Gap of a frustration-free condensate with 3 modes

N bosons with annihilators a, b, c have the Hamiltonian H/N, where H = B₁†B₁ + 3B₂†B₂ + B₃†B₃ + 2B₄†B₄ + 3B₅†B₅ and
B₁ = a² − ab
B₂ = a² − bc
B₃ = a² − c²
B₄ = ab − ac
B₅ = bc − c²
Bound the least nonzero level Δ as N → ∞.

All bounds are rounded outwards (lower ones down, upper ones up). The percentage width comes from the printed bounds.

H is a sum of positive terms hᵢⱼ, one for each pair of particles. On monomials in the creation operators it acts by differentiation, and is an integer matrix. Two particles: H = [[10,−1,0,−3,−2], [−2,3,−2,0,0], [0,−2,2,0,0], [−6,0,0,6,−6], [−2,0,0,−3,8]] on a²,ab,ac,bc,c²; and H = 0 on any other pair. So a pair term has norm at most 12.948.

Upper bounds. A condensate φ on which every B vanishes has zero energy. Move one boson to an eigenvector of the weighted sum of ∇B∇Bᵀ/|φ|². That state is an eigenstate of H/N up to an error of order 1/√N, so each nonzero eigenvalue x is at least Δ. For example, by amplitudes a:b:c,
0:1:0 has [[3,0,0], [0,0,0], [0,0,6]], x(x − 3)(x − 6) = 0, so Δ ≤ 3.
1:1:1 has [[17,−7,−10], [−7,9,−2], [−10,−2,12]]/3, x(x − 4)(3x − 26) = 0, so Δ ≤ 4.

Lower bounds. H² sums products of pair terms that coincide (≥ 0), share one particle (T) or are disjoint (R ≥ 0). If T + tR ≥ κH for n particles and some fixed t, averaging over the n-subsets of N particles gives T + tR(n − 3)/(N − 3) ≥ κH(N − 2)/(n − 2). For large N the left side is at most H², so Δ ≥ κ/(n − 2). For n = 3, κ is the least generalized eigenvalue away from the zero mode. On the class of connected states on which H acts:
a³,a²b,a²c,ab²,abc,ac²,b²c,bc²,c³: H = [[30,−2,0,0,−3,−2,0,0,0], [−6,16,−4,−2,0,0,−6,−2,0], [0,−4,14,0,−1,0,0,−6,−6], [0,−2,0,6,−2,0,0,0,0], [−18,0,−2,−4,11,−10,0,0,0], [−6,0,0,0,−5,12,0,0,0], [0,−6,0,0,0,0,12,−6,0], [0,−2,−6,0,0,0,−6,20,−18], [0,0,−2,0,0,0,0,−6,24]], T = [[606,−66,10,16,−71,−36,12,4,0], [−198,174,−88,−18,18,8,−72,6,60], [30,−88,122,12,−12,6,60,−76,−66], [48,−18,12,18,−24,20,0,0,0], [−426,36,−24,−48,140,−102,0,0,0], [−108,8,6,20,−51,104,0,0,0], [36,−72,60,0,0,0,72,−108,108], [12,6,−76,0,0,0,−108,354,−540], [0,20,−22,0,0,0,36,−180,438]], κ = 0.3682
So Δ ≥ 0.368.

Lower bounds on Δ as n grows. Knabe's version uses only the n-particle gap ε and the pair term's norm, and the other columns are κ/(n − 2):
n | largest matrix | gap ε of H ≥ | Knabe (ε − 12.948)/(n − 2) | t = 0 | t = 1 | t = 100 | seconds
3 | 9 | 2.249 | none | 0.368 | 0.368 | 0.368 | 0.02
4 | 14 | 4.427 | none | 0.584 | 0.897 | 1.93 | 0.02
5 | 20 | 7.326 | none | 0.720 | 1.22 | 2.47 | 0.02
7 | 35 | 15.17 | 0.4444 | 0.856 | 1.67 | 2.908 | 0.03
10 | 65 | 24.16 | 1.4015 | 0.929 | 2.20 | 2.9901 | 0.04
15 | 135 | 40.07 | 2.08 | 0.972 | 2.66 | 2.9962 | 0.1
25 | 350 | 70.42 | 2.49 | 1.00 | 2.83 | 2.9979 | 0.7

So 2.9979 ≤ Δ ≤ 3, a width of 0.070% of the upper bound. A worst state (uncertified) at n = 25, t = 100 has mean composition 4:96:≈0%, against 0:100:0% for the best condensate above.